Bounds on the lowest ²T₁u and ⁴T₁g levels of H₆³⁺ (regular octahedron, R = 2 bohr)

Three electrons move in the continuum around fixed nuclei: H(1) and H(2) are the poles of a regular octahedron with every edge R, and H(3), H(4), H(5) and H(6) go round its equator, where R = 2. In atomic units Ĥ = h₁ + h₂ + h₃ + 1/r₁₂ + 1/r₁₃ + 1/r₂₃, with h = −∇²/2 − 1/r_H(1) − 1/r_H(2) − 1/r_H(3) − 1/r_H(4) − 1/r_H(5) − 1/r_H(6). Energies omit the nuclear repulsion, 12·1/2 + 3·1/2.828 ≈ 7.061. The point group is Oh, with H(1) at (0, 1.41, 0) and the others placed by symmetry. In each of the sectors ²T₁u (transforming like z) and ⁴T₁g (transforming like xy(x² − y²)), the levels are E₀ ≤ E₁ ≤ …, with each multiplet counted once. Enclose E₀.

Bounds are rounded outwards (lower ones and ρ down, upper ones up). Percentage gaps come from the printed numbers.

The simplest bound unites the centres. With the hydrogen-like g_A = −∇²/2 − 6/r_A, h = (1/6)g_H(1) + (1/6)g_H(2) + (1/6)g_H(3) + (1/6)g_H(4) + (1/6)g_H(5) + (1/6)g_H(6), so dropping the repulsion and filling each g's shells gives at least −40.5 for doublets (1s² 2s) and −27 for quartets (1s 2s 2p). The states of h below −0.92 are counted by the eigenvalues above 1 of its Birman–Schwinger kernel. Expanding that in 1224 Sturmians, with a bound on the rest, shows that eigenvalue number 27 is at most 0.946, so there are only 26: 3×a₁g + 3×t₁u + 2×eg + 2×t₂g + t₂u + a₂u. Gaussian orbitals |i⟩ approximate those, and a₁g + t₂g more allow for correlation. Bounds on their residuals prove h ≥ Σ eᵢ|i⟩⟨i| − 0.92(1 − P), where P projects on all 30. These are the main ones used below, with their radius about the centre of charge and their e:

orbital | √⟨r²⟩ | e
1a₁g | 1.37 | −3.387
1t₁u | 1.74 | −2.611
1eg | 2.04 | −2.000
1t₂g | 2.4 | −1.637
2t₁u | 3.4 | −1.355
3t₁u | 3.1 | −1.154

Without repulsion a configuration has its bare energy, the sum of its e. Bazley's projection restores part of the repulsion: by Cauchy–Schwarz, 1/r₁₂ is at least the operator that is (Q r₁₂ Q)⁻¹ on a set Q of orbital pairs and 0 elsewhere. One use of it is to split Ĥ into pairs, as half the sum of hᵢ + hⱼ + 2/rᵢⱼ. Each term is then above −5.114 (³T₁u) as a triplet and −5.600 (¹A₁g) as a singlet. That gives (3/4)(−5.114 − 5.600) ≥ −8.036 for doublets, which have on average 3/2 pairs of each kind, and (3/2)(−5.114) ≥ −7.671 for quartets, whose three pairs are all triplets. With the three projected repulsions kept together, a state with an electron outside P is only known to lie above the other two electrons' bound plus that electron's −0.92. That is a ceiling on the bounds, at −6.153 − 0.92 = −7.073 for doublets and −5.546 − 0.92 = −6.466 for quartets. With all pairs in Q, the sectors with the lowest bounds are:

sector | lowest configuration | bare | configurations | E₀ ≥
²T₁u | (1a₁g)² 1t₁u | −3.387 − 3.387 − 2.611 = −9.385 | 610 | −7.795
²Eg | (1a₁g)² 1eg | −3.387 − 3.387 − 2.000 = −8.774 | 397 | −7.306
²T₂g | 1a₁g (1t₁u)² | −3.387 − 2.611 − 2.611 = −8.609 | 596 | −7.179
²A₁g | 1a₁g (1t₁u)² | −3.387 − 2.611 − 2.611 = −8.609 | 242 | −7.159
²T₁g | 1a₁g (1t₁u)² | −3.387 − 2.611 − 2.611 = −8.609 | 509 | ceiling
⁴T₁g | 1a₁g (1t₁u)² | −3.387 − 2.611 − 2.611 = −8.609 | 258 | −7.264
⁴T₁u | 1a₁g 1t₁u 1eg | −3.387 − 2.611 − 2.000 = −7.998 | 265 | −6.743
⁴T₂u | 1a₁g 1t₁u 1eg | −3.387 − 2.611 − 2.000 = −7.998 | 248 | −6.708
⁴A₁u | (1t₁u)³ | −2.611 − 2.611 − 2.611 = −7.833 | 79 | −6.484
⁴A₂u | 1a₁g 1t₁u 1t₂g | −3.387 − 2.611 − 1.637 = −7.635 | 96 | ceiling

The next bare energies in ²T₁u are (1a₁g)² 2t₁u at −8.129, 1a₁g 1t₁u 1eg at −7.998 and (1a₁g)² 3t₁u at −7.928. The next bare energies in ⁴T₁g are 1a₁g 1t₁u 2t₁u at −7.353, (1t₁u)² 1eg at −7.222 and 1a₁g 1t₁u 3t₁u at −7.152. With Q limited to pairs of the lowest orbitals (54 s in all), the ceiling and the first two levels' bounds are:

orbitals | ²T₁u ceiling | E₀ ≥ | E₁ ≥ | ⁴T₁g ceiling | E₀ ≥ | E₁ ≥
4 | −7.109 | −7.875 | −7.576 | −6.495 | −7.334 | −7.026
6 | −7.106 | −7.858 | −7.542 | −6.490 | −7.323 | −6.926
7 | −7.089 | −7.839 | −7.525 | −6.481 | −7.311 | −6.917
13 | −7.085 | −7.815 | −7.320 | −6.472 | −7.280 | −6.707
21 | −7.084 | −7.811 | ceiling | −6.471 | −7.277 | ceiling
26 | −7.080 | −7.804 | ceiling | −6.469 | −7.271 | ceiling
27 | −7.074 | −7.799 | ceiling | −6.467 | −7.269 | ceiling
30 | −7.073 | −7.795 | ceiling | −6.466 | −7.264 | ceiling

For a normalized ψ of K symmetrized correlated Gaussians, λ = ⟨Ĥ⟩ is an upper bound and r = (Ĥ − λ)ψ is the residual. If λ < ρ ≤ E₁, then (Ĥ − E₀)(Ĥ − ρ) ≥ 0, which gives Temple's E₀ ≥ λ − ‖r‖²/(ρ − λ). Even with half its kinetic energy, h is certified to stay above −3.9. So with T the electrons' kinetic energy and any s > 0, Ĥ + c ≥ (T + s)/2 for c = 11.7 + s/2. Dividing the product by Ĥ + c discounts the residual's short wavelengths, and gives the weighted bound E₀ ≥ λ − μ(ρ + c)/(ρ − λ) for a certified μ ≥ 2⟨r|(T + s)⁻¹|r⟩. Both norms are rounded up far enough to cover the rounding of λ.

²T₁u has ρ = −7.073, s = 2 and c = 12.7:

K | λ | ‖r‖² | μ | Temple's bound | weighted bound | seconds
1 | −7.554 | 1.68 | 0.282 | −11.05 | −10.853 | 0.3
2 | −7.666 | 1.53 | 0.148 | −10.25 | −9.071 | 0.7
4 | −7.710 | 1.09 | 0.0659 | −9.43 | −8.293 | 2.3
8 | −7.733 | 0.709 | 0.0220 | −8.81 | −7.921 | 7.2
16 | −7.7400 | 0.470 | 0.0101 | −8.445 | −7.8253 | 18
32 | −7.7438 | 0.297 | 0.00284 | −8.187 | −7.7677 | 68
64 | −7.74481 | 0.133 | 0.000829 | −7.943 | −7.75176 | 260

In the last row ρ − λ = 0.67181, so the weighted bound subtracts 0.000829·5.627/0.67181 ≤ 0.00695.

⁴T₁g has ρ = −6.466, s = 2 and c = 12.7:

K | λ | ‖r‖² | μ | Temple's bound | weighted bound | seconds
1 | −7.113 | 1.58 | 0.189 | −9.56 | −8.935 | 0.7
2 | −7.191 | 1.20 | 0.0741 | −8.85 | −7.829 | 1.4
4 | −7.218 | 0.792 | 0.0302 | −8.28 | −7.469 | 3.5
8 | −7.2285 | 0.529 | 0.0125 | −7.923 | −7.3307 | 8.7
16 | −7.2332 | 0.273 | 0.00388 | −7.590 | −7.2648 | 23
32 | −7.23456 | 0.198 | 0.00108 | −7.493 | −7.24333 | 83

In the last row ρ − λ = 0.76856, so the weighted bound subtracts 0.00108·6.234/0.76856 ≤ 0.00877.

Here are the lower bounds together. In brackets is each one's gap to the best upper bound, relative to the ionization energy (the ion's ground energy, from a separate trial function, less this level's upper bound: −6.131 + 7.744 = 1.613 for ²T₁u) and the mean electron repulsion (1.303 for ⁴T₁g).

method | ²T₁u | ⁴T₁g
united centres | −40.5 (2031%) | −27 (1517%)
bare | −9.385 (102%) | −8.609 (105%)
pairs | −8.036 (18%) | −7.671 (33%)
Bazley, 30 orbitals | −7.795 (3.1%) | −7.264 (2.3%)
Temple | −7.943 (12%) | −7.493 (20%)
weighted | −7.75176 (0.43%) | −7.24333 (0.67%)
E₀ ∈ | [−7.75176, −7.74481] | [−7.24333, −7.23456]

⁴T₁g − ²T₁u is in [0.50148, 0.51720], and the first row whose bound on ⁴T₁g proves that order is "pairs". Adding at least 7.060 for the centres puts ²T₁u above −0.692, at least 0.808 above separated ground-state H + H + H + H⁺ + H⁺ + H⁺ (−1/2 − 1/2 − 1/2 = −1.5). Adding at least 7.060 for the centres puts ⁴T₁g above −0.184, at least 1.316 above separated ground-state H + H + H + H⁺ + H⁺ + H⁺. The lowest doublet is ²T₁u, as the same methods give ²Eg ≥ −7.306, ²T₂g ≥ −7.179, ²A₁g ≥ −7.159 and at least −7.073 in every other sector. The lowest quartet is ⁴T₁g, as the same methods give ⁴T₁u ≥ −6.743, ⁴T₂u ≥ −6.708, ⁴A₁u ≥ −6.484 and at least −6.466 in every other sector. The last trial functions have these means, which are not bounds (Σ runs over the electrons or their pairs, and equivalent centres are averaged):

state | kinetic energy | r₁₂ | Σ1/rᵢⱼ | Σ1/r_H(1)
²T₁u | 2.141 | 2.38 | 1.503 | 1.898
⁴T₁g | 2.591 | 2.59 | 1.303 | 1.855